Solvable potentials from below for a linear-plus-quadratic potential in three dimensions

(a) A particle in three dimensions has H = −∇² + V with V = r²/4 + r/4 (ħ²/2m = 1). E₀ < E₁ < … are its levels among radial states. Bound the first levels from below, each by its own solvable potential, and enclose the spacing E₁ − E₀.
(b) As in (a), with V = r² + r/4.

Bounds are rounded outwards (lower ones down, upper ones up). Percentages and bounds on E₁ − E₀ come from the rounded numbers as printed.

(a) Here ∇²ψ = ψ″ + 2ψ′/r, with weight r².

By the min–max principle, V ≥ V₀ + C everywhere puts each level at least C above the matching level of V₀. The best V₀ can differ for each n.

Level n = 0. The isotonic potential V₀ = r²/4 − 5/(36r²) has levels eₙ = (1/2)(4n + 8/3). Since
  r²(V − V₀ − 3/8) = r³/4 − 3r²/8 + 5/36 = (r − 1)²(r/4 + 1/8) + 1/72 ≥ 0
min–max gives E₀ ≥ 4/3 + 3/8 = 41/24.

Level n = 1. With the same comparison to V₀ = r²/4 − 5/(36r²), min–max gives E₁ ≥ 10/3 + 3/8 = 89/24.

Level n = 2. The isotonic potential V₀ = r²/4 − 3/(16r²) has levels eₙ = (1/2)(4n + 5/2). Since
  r²(V − V₀ − 3/8) = r³/4 − 3r²/8 + 3/16 = (r − 1)²(r/4 + 1/8) + 1/16 ≥ 0
min–max gives E₂ ≥ 21/4 + 3/8 = 45/8.

Upper bounds. The eigenvalues of H on any two-dimensional subspace, its Ritz values, lie above E₀ and E₁ in turn. Take φ = r² e^(−2r) and the orthogonal χ = (r − 7/4)φ. Matrix elements are taken as (g, Hh) = ∫(g′h′ + Vgh). Averaging over the normalized φ², ⟨rⁿ⁺¹⟩/⟨rⁿ⟩ = (n + 7)/4, so ⟨1/r²⟩ = 8/15, ⟨1/r⟩ = 2/3, ⟨r⟩ = 7/4, ⟨r²⟩ = 7/2, ⟨r³⟩ = 63/8 and ⟨r⁴⟩ = 315/16. Then
  (φ, Hφ) = ⟨r²/4 + r/4 + 4 − 8/r + 4/r²⟩ = 7/8 + 7/16 + 4 − 16/3 + 32/15 = 169/80
  (φ, Hχ) = ⟨r³/4 − 3r²/16 + 57r/16 − 17 + 20/r − 7/r²⟩ = 63/32 − 21/32 + 399/64 − 17 + 40/3 − 56/15 = 47/320
  (χ, Hχ) = ⟨r⁴/4 − 5r³/8 + 249r²/64 − 1615r/64 + 225/4 − 91/(2r) + 49/(4r²)⟩ = 315/64 − 315/64 + 1743/128 − 11305/256 + 225/4 − 91/3 + 98/15 = 2441/1280
  ‖χ‖² = ⟨r² − 7r/2 + 49/16⟩ = 7/2 − 49/8 + 49/16 = 7/16
The Ritz values solve (E − 169/80)(E − 2441/560) = 2209/44800, so E₀ ≤ 453/140 − √((629/560)² + 2209/44800) < 2.10 and E₁ ≤ 453/140 + √((629/560)² + 2209/44800) < 4.39.

So 1.70 ≤ E₀ ≤ 2.10 and 3.70 ≤ E₁ ≤ 4.39, which gives 1.60 ≤ E₁ − E₀ ≤ 2.69. Numerically (not certified) the levels are 1.886, 4.087 and 6.236, so the lower bounds 1.70, 3.70 and 5.62 miss by 8.5%, 18% and 28% of the first spacing.

(b) Level n = 0. The isotonic potential V₀ = r² − 19/(400r²) has levels eₙ = 4n + 29/10. Since
  r²(V − V₀ − 21/80) = r³/4 − 21r²/80 + 19/400 = (r − 7/10)²(r/4 + 7/80) + 37/8000 ≥ 0
min–max gives E₀ ≥ 29/10 + 21/80 = 253/80.

Level n = 1. With the same comparison to V₀ = r² − 19/(400r²), min–max gives E₁ ≥ 69/10 + 21/80 = 573/80.

Level n = 2. The isotonic potential V₀ = r² − 9/(100r²) has levels eₙ = 4n + 14/5. Since
  r²(V − V₀ − 1/3) = r³/4 − r²/3 + 9/100 = (r − 9/10)²(r/4 + 53/480) + (1/160)(r − 3/10)² ≥ 0
min–max gives E₂ ≥ 54/5 + 1/3 = 167/15.

Upper bounds. Take φ = r^(3/2) e^(−5r/2) and the orthogonal χ = (r − 6/5)φ. Averaging over the normalized φ², ⟨rⁿ⁺¹⟩/⟨rⁿ⟩ = (n + 6)/5, so ⟨1/r²⟩ = 5/4, ⟨1/r⟩ = 1, ⟨r⟩ = 6/5, ⟨r²⟩ = 42/25, ⟨r³⟩ = 336/125 and ⟨r⁴⟩ = 3024/625. Then
  (φ, Hφ) = ⟨r² + r/4 + 25/4 − 15/(2r) + 9/(4r²)⟩ = 42/25 + 3/10 + 25/4 − 15/2 + 45/16 = 1417/400
  (φ, Hχ) = ⟨r³ − 19r²/20 + 119r/20 − 35/2 + 51/(4r) − 27/(10r²)⟩ = 336/125 − 399/250 + 357/50 − 35/2 + 51/4 − 27/8 = 107/1000
  (χ, Hχ) = ⟨r⁴ − 43r³/20 + 709r²/100 − 1357r/50 + 157/4 − 99/(5r) + 81/(25r²)⟩ = 3024/625 − 3612/625 + 14889/1250 − 4071/125 + 157/4 − 99/5 + 81/20 = 1189/625
  ‖χ‖² = ⟨r² − 12r/5 + 36/25⟩ = 42/25 − 72/25 + 36/25 = 6/25
The Ritz values solve (E − 1417/400)(E − 1189/150) = 11449/240000, so E₀ ≤ 13763/2400 − √((5261/2400)² + 11449/240000) < 3.54 and E₁ ≤ 13763/2400 + √((5261/2400)² + 11449/240000) < 7.94.

So 3.16 ≤ E₀ ≤ 3.54 and 7.16 ≤ E₁ ≤ 7.94, which gives 3.62 ≤ E₁ − E₀ ≤ 4.78. Numerically (not certified) the levels are 3.279, 7.420 and 11.526, so the lower bounds 3.16, 7.16 and 11.13 miss by 2.9%, 6.3% and 9.6% of the first spacing.